Bottom of the lowest band, from local energies, in a square lattice with plane group p4

A particle in the infinite continuum has H = −∇² + V, where

V = −4 C₁ − 2 C₂ + 3 C₃
C₁ = cos 2x + cos 2y
C₂ = cos(2x + y) + cos(x − 2y)
C₃ = cos(2x − y) + cos(x + 2y)

Lengths are in units of a/2π and energies of (2πħ/a)²/2m, for a square of side a. Reciprocal vectors G = (h, j) have integer entries, and |G|² = h² + j². Bound the least energy E₀, which is measured from V's mean.

Bounds are rounded outwards (lower ones down, upper ones up). Percentages come from the printed numbers.

Term by term V ≥ −(4×2 + 2×2 + 3×2) = −18, and subdividing the cell proves V ≥ v = −10.1. To improve on E₀ ≥ −10.1, write H = (∇ + ∇S)†·(∇ + ∇S) + ε, with S real and periodic. Here ε = V + ∇²S − |∇S|² is the local energy of exp(−S). The first term is nonnegative and annihilates exp(−S), so min ε ≤ E₀ ≤ max ε (Barta).

Build S from C₁, C₂ and C₃. Each symmetrized wave C below has −∇²C = tC, so its coefficient in ∇Cᵢ·∇Cⱼ is that in CᵢCⱼ times (tᵢ + tⱼ − t)/2.

wave | t | size at most
C₁ | 4 | 2
C₂ | 5 | 2
C₃ | 5 | 2
C₄ = cos x + cos y | 1 | 2
C₅ = cos x cos y | 2 | 1
C₆ = cos 2x cos 2y | 8 | 1
C₇ = cos(3x + y) + cos(x − 3y) | 10 | 2
C₈ = cos(3x − y) + cos(x + 3y) | 10 | 2
C₉ = cos(3x + 2y) + cos(2x − 3y) | 13 | 2
C₁₀ = cos(3x − 2y) + cos(2x + 3y) | 13 | 2
C₁₁ = cos 4x + cos 4y | 16 | 2
C₁₂ = cos(4x + y) + cos(x − 4y) | 17 | 2
C₁₃ = cos(4x − y) + cos(x + 4y) | 17 | 2
C₁₄ = cos 3x cos 3y | 18 | 1
C₁₅ = cos(4x + 2y) + cos(2x − 4y) | 20 | 2
C₁₆ = cos(4x − 2y) + cos(2x + 4y) | 20 | 2

C₁² = 1 + 2 C₆ + (1/2) C₁₁, so |∇C₁|² = 4 − 2 C₁₁
C₁C₂ = (1/2) C₄ + (1/2) C₃ + (1/2) C₁₀ + (1/2) C₁₂, so ∇C₁·∇C₂ = 2 C₄ + C₃ − C₁₀ − 2 C₁₂
C₁C₃ = (1/2) C₄ + (1/2) C₂ + (1/2) C₉ + (1/2) C₁₃, so ∇C₁·∇C₃ = 2 C₄ + C₂ − C₉ − 2 C₁₃
C₂² = 1 + C₈ + (1/2) C₁₅, so |∇C₂|² = 5 − (5/2) C₁₅
C₂C₃ = C₅ + (1/2) C₁ + (1/2) C₁₁ + C₁₄, so ∇C₂·∇C₃ = 4 C₅ + (3/2) C₁ − (3/2) C₁₁ − 4 C₁₄
C₃² = 1 + C₇ + (1/2) C₁₆, so |∇C₃|² = 5 − (5/2) C₁₆

For S = s₁C₁ + s₂C₂ + s₃C₃, ε has mean −4 s₁² − 5 s₂² − 5 s₃², and its terms include C₁ times −4 − 4 s₁ − 3 s₂s₃, C₂ times −2 − 5 s₂ − 2 s₁s₃ and C₃ times 3 − 5 s₃ − 2 s₁s₂.

The coefficients −1, −0.4 and 0.6 would make ∇²S cancel V. Tuned for a term-by-term estimate, S = −0.33 C₁ − 0.27 C₂ + 0.27 C₃ gives
ε = −1.1646 − 2.4613 C₁ − 0.4718 C₂ + 1.4718 C₃ + 0.5832 C₅ − 0.1782 C₉ + 0.1782 C₁₀ − 0.0009 C₁₁ + 0.3564 C₁₂ − 0.3564 C₁₃ − 0.5832 C₁₄ + 0.18225 C₁₅ + 0.18225 C₁₆.
The waves add up to at most 12.846 in size, so E₀ ≥ −14.02, which is no better than v.

Tuned for the true minimum, S = −0.48 C₁ − 0.14 C₂ + 0.29 C₃ gives
ε = −1.4401 − 1.9582 C₁ − 1.0216 C₂ + 1.4156 C₃ + 0.288 C₄ + 0.3248 C₅ − 0.2784 C₉ + 0.1344 C₁₀ + 0.339 C₁₁ + 0.2688 C₁₂ − 0.5568 C₁₃ − 0.3248 C₁₄ + 0.049 C₁₅ + 0.21025 C₁₆.
Subdivision proves −5.00 ≤ ε ≤ 6.7 everywhere.

Since min ε is concave in S, it can be maximized numerically, and then proved by subdivision. The listed waves join S in order of their terms' sizes in the last ε above. The shortfall is measured from the upper end of −4.1330 ≤ E₀ ≤ −4.1329, which Ritz's method and a Schur complement give in 448 fully symmetric functions (the ground state is positive, so it has that symmetry).

waves in S | rounded coefficients of C₁, C₂, C₃ | E₀ ≥ | relative shortfall | time
C₁, C₂ and C₃ | −0.48, −0.14, 0.30 | −5.00 | 21% | 30 ms
+ C₁₁, C₁₃ | −0.58, −0.16, 0.34 | −4.57 | 11% | 45 ms
+ C₄, C₉, C₁₂ | −0.61, −0.17, 0.33 | −4.43 | 7.2% | 0.1 s
+ C₅, C₆, C₇, C₈, C₁₀, C₁₄, C₁₅, C₁₆ | −0.52, −0.13, 0.36 | −4.34 | 5.0% | 0.1 s
+ 16 more from the previous row's ε | −0.58, −0.17, 0.40 | −4.184 | 1.2% | 0.9 s

Second-order perturbation theory gives −4²×1/4 − 2²×1/5 − 3²×1/5 ≈ −6.600, which is provably too low, by about 60% of |E₀|.

Scale V by λ, and compare the first row's bound and relative shortfall with those of the Schur complement on the 6 functions of least t, which lowers λV among the rest to a floor proved afresh for each λ. Barta's bounds use the unrounded coefficients.

λ | E₀ at most | floor of λV | rounded coefficients in S | Barta | Schur
0.25 | −0.3601 | −2.51 | −0.19, −0.071, 0.11 | −0.632 (76%) | −0.3642 (1.1%)
1 | −4.1329 | −10.1 | −0.48, −0.14, 0.30 | −5.00 (21%) | −5.65 (37%)
4 | −27.59 | −40.1 | −0.92, −0.13, 0.60 | −28.53 (3.4%) | −41.8 (52%)
16 | −134.61 | −161 | −1.2, 0.36, 1.2 | −135.50 (0.66%) | −193 (43%)

Barta's bound is the higher only at λ = 1, 4 and 16.